Onsager's bound for 37 line charges in an anisotropic harmonic trap

37 classical line charges (or point vortices) move in a plane: 25 of kind A (charge q = 1) and 12 of kind B (charge q = 6). A pair at distance r has the energy −qq′ ln r, and the trap gives each particle q(2x² + 3y²)/2. Enclose the lowest energy E₀.

Bounds are rounded outwards (lower ones down, upper ones up). Gaps come from the printed bounds, and shares of the gap are rounded so that they add up.

Onsager's idea is to smear each charge over a disc of radius a. By Newton's theorem that can only lower the repulsions, and it adds the self-energy q²(1/8 − ½ ln a). The result is a charged fluid, whose energy is convex in its density, so it can't lie below the fluid's equilibrium.

The fluid. A uniform ellipse with charge Q = 97 and semi-axes X, Y has the inner field 2Q(x/X, y/Y)/(X + Y). To cancel the trap it needs X(X + Y) = 97 and Y(X + Y) = 194/3. So (X + Y)² = 485/3, X = 7.6289 and Y = 5.0859. Its energy is Q²[3/8 − ½ ln((X + Y)/2)] = 9409[3/8 − ¼ ln(485/12)] = −5173.168.

Smearing also raises a particle's trap energy by (5/8)qa². The two costs are least at a² = (2/5)q, when the disc has the fluid's density, and then total q²(3/8 − ½ ln a). The table uses the unrounded a.
kind | a | cost each | cost in all
A | 0.6325 | 0.60407 | 15.102
B | 1.5492 | 5.62078 | 67.449
Subtracting 82.551 gives E₀ ≥ −5255.719.

The best of 300 numerical descents gives −5255.719 ≤ E₀ ≤ −5255.024. Smearing adds 45.70 to each of its second moments Σqx², which the table compares with the fluid's.
axis | fluid's edge | farthest particle | fluid's moment | crystal's | smeared crystal's
x | 7.63 | 6.99 | 1411 | 1366 | 1412
y | 5.09 | 4.63 | 627.3 | 581.4 | 627.1

Overlapping discs account for 12.0% of the gap (uncertified, from unrounded values): 19 AA pairs within 1.26, the closest at 1.02 (1.9%); 38 AB pairs within 2.18, the closest at 1.87 (8.0%) and 15 BB pairs within 3.10, the closest at 2.89 (2.1%). The rest is the smeared crystal's energy above the fluid's. Relative to Σq² = 457, the gap is 0.15%. Other shapes, each at its best size, do no better:
smearing | lower bound | gap
hollow rings | −5277.8 | 5.0%
Gaussian clouds | −5264.55 | 2.1%
discs of one radius, 1.373 | −5272.2 | 3.8%